Thermal correlation of the spin-½ compass–Heisenberg model on the square lattice with axial second neighbours at T = 40

The infinite square lattice with axial second neighbours has a site at each integer (x,y). Sites that differ by (1,0) share a bond of type 1, that differ by (0,1) share a bond of type 2, and those that differ by (2,0) share a bond of type 3. Each site has Pauli matrices X, Y, Z, and H is the sum of 5 XᵢXⱼ + YᵢYⱼ + ZᵢZⱼ over bonds of type 1, XᵢXⱼ + 5 YᵢYⱼ + ZᵢZⱼ over bonds of type 2 and XᵢXⱼ + YᵢYⱼ + 5 ZᵢZⱼ over bonds of type 3. Bound ⟨X₁X₂⟩, where spin 1 is on the site at (0,0) and spin 2 is on the site at (1,0), in any equilibrium state at temperature T = 40 that has all of H's symmetries.

Bounds are rounded outwards (lower ones down, upper ones up), unless marked "about". Gaps come from the printed numbers.

In equilibrium no local operator a can lower the free energy, which gives the energy–entropy balance ⟨a†[H,a]⟩/T ≥ ⟨a†a⟩ ln(⟨a†a⟩/⟨aa†⟩). The right side is convex, and so at least its tangent (1 + t)⟨a†a⟩ − c⟨aa†⟩ whenever c ≥ eᵗ.

Number the nearby sites 3 = (−1,0), 4 = (0,1), 5 = (0,−1), 6 = (2,0), 7 = (−2,0), 8 = (1,1), 9 = (1,−1), 10 = (3,0). Then [H, X₁] = −2iZ₁Y₂ − 2iZ₁Y₃ + 2iY₁Z₂ + 2iY₁Z₃ − 10iZ₁Y₄ − 10iZ₁Y₅ + 2iY₁Z₄ + 2iY₁Z₅ − 2iZ₁Y₆ − 2iZ₁Y₇ + 10iY₁Z₆ + 10iY₁Z₇ and [H, Z₁] = −10iY₁X₂ − 10iY₁X₃ + 2iX₁Y₂ + 2iX₁Y₃ − 2iY₁X₄ − 2iY₁X₅ + 10iX₁Y₄ + 10iX₁Y₅ − 2iY₁X₆ − 2iY₁X₇ + 2iX₁Y₆ + 2iX₁Y₇, and so on. Symmetry, with complex conjugation, reduces the averages needed below to m₁ = ⟨X₁X₂⟩, m₂ = ⟨Y₁Y₂⟩, m₃ = ⟨Z₁Z₂⟩, m₄ = ⟨Y₁Y₄⟩, m₅ = ⟨Z₁Z₄⟩, m₆ = ⟨Y₂Y₃⟩, m₇ = ⟨Z₂Z₃⟩, m₈ = ⟨X₁X₄⟩, m₉ = ⟨X₂X₃⟩, m₁₀ = ⟨X₂X₄⟩ and m₁₁ = ⟨X₂X₇⟩. Each inequality is scaled to whole numbers.

For a lower bound:
a = −iY₂ + X₁Z₂ has ⟨a†a⟩ = 2 − 2m₁, ⟨aa†⟩ = 2 + 2m₁ and ⟨a†[H,a]⟩ = 20 − 36m₁ − 8m₂ − 8m₃ − 40m₄ − 8m₅ − 8m₆ − 40m₇ − 8m₈ + 12m₉ + 8m₁₀ + 4m₁₁, and with t = 3/2, c = 9/2 gives 45 + 131m₁ − 2m₂ − 2m₃ − 10m₄ − 2m₅ − 2m₆ − 10m₇ − 2m₈ + 3m₉ + 2m₁₀ + m₁₁ ≥ 0.
The positive operator (1 − X₂X₃)(1 + Y₂Y₃) gives 1 + m₆ + m₇ − m₉ ≥ 0.
Added with weights 1, 2, these make 47 + 131m₁ − 2m₂ − 2m₃ − 10m₄ − 2m₅ − 8m₇ − 2m₈ + m₉ + 2m₁₀ + m₁₁ ≥ 0. As no m exceeds 1 in size, m₁ ≥ −77/131, about −0.588.

Imposing this for every a on k connected sites, at 12 equally spaced t up to ±0.6875, with stationarity and positive density matrices on k + 1 sites, is a semidefinite program. Gaps are relative to the size of a 14-site cluster's uncertified −0.12.
k | shapes of k sites | unknown averages | m₁ ≥ | m₁ ≤ | gap | time
1 | 1 | 9 | −1.000 | 1.000 | 1667% | 0.1 s
2 | 3 | 24 | −0.331 | 0.019 | 292% | 0.5 s
3 | 6 | 495 | −0.208 | −0.039 | 141% | 29 s

At k = 2, the range is [−1.000, 1.000] without the balance inequalities, [−0.645, 0.149] with only the negative t, [−0.331, 0.020] with only the positive t, and [−0.342, 0.024] with four t up to ±0.5625. Leaving out stationarity changes neither end by as much as 0.001. At other temperatures, with the t spaced to suit, it is [−0.044, −0.021] at T = 160, [−0.116, −0.021] at T = 80, [−0.624, 0.208] at T = 20 and [−0.879, 0.391] at T = 10.